Temple's bound as a function of the coupling for a hindered plane rotor

A plane rotor has H = −d²/dθ² + V with V = gP and P = −cos θ, on 2π-periodic functions and in units of its rotational constant. E₀ is its lowest energy among states odd in θ. Enclose E₀ by explicit functions of a small g ≥ 0.

Bounds are rounded outwards (lower ones down, upper ones up). Percentage gaps come from the rounded numbers as printed.

Writing ψ = f(θ) sin θ turns H into −∇² + V on f, where ∇²f = f″ + 2f′ cot θ, with weight sin²θ, and V gains the constant 1. Put c = cos θ ∈ [−1, 1].

At g = 0, φ = 1 has energy 1 and the next level is 4. As
  P + 1 = 1 − c ≥ 0
the next level stays at or above 4 − g. Averaging over the normalized measure, ⟨cⁿ⁺²⟩/⟨cⁿ⟩ = (n + 1)/(n + 4) and odd moments vanish, so ⟨c²⟩ = 1/4 and ⟨c⁴⟩ = 1/8. Then
  ⟨P⟩ = ⟨−c⟩ = 0
  ⟨P²⟩ = ⟨c²⟩ = 1/4
so for g < 3, Temple's inequality puts E₀ between η = 1 and η − (1/4)g²/(3 − g).

The state f = (1 + gh)φ with h = c/3 has ⟨h⟩ = 0 and cancels the first order, leaving (H − η)f = g²Rφ with R = Ph = −c²/3. Here
  ⟨h²⟩ = ⟨c²/9⟩ = 1/36
  ⟨R⟩ = ⟨−c²/3⟩ = −1/12
  ⟨hR⟩ = ⟨−c³/9⟩ = 0
  ⟨R²⟩ = ⟨c⁴/9⟩ = 1/72
So the squared norm is N = 1 + g²/36, and the form of H − η is q = −g²/12. With Δ = 3 − g, Temple's inequality reads (Δq − g⁴⟨R²⟩)/(ΔN − q) ≤ E₀ − η ≤ q/N while ΔN > q, that is
  (−g²/4 + g³/12 − g⁴/72)/(3 − g + g²/6 − g³/36) ≤ E₀ − η ≤ (−g²/12)/(1 + g²/36)
Both sides start with the second-order term −g²/12.

At three couplings, the last bounds on E₀ and their gap as a share of the second-order term are
g | lower | upper | numerical (uncertified) | size of that term | gap
1/3 | 0.990737 | 0.990770 | 0.990759 | 0.00926 | 0.36%
2/3 | 0.96283 | 0.96342 | 0.96324 | 0.0370 | 1.6%
3/2 | 0.8026 | 0.8236 | 0.8192 | 0.188 | 11%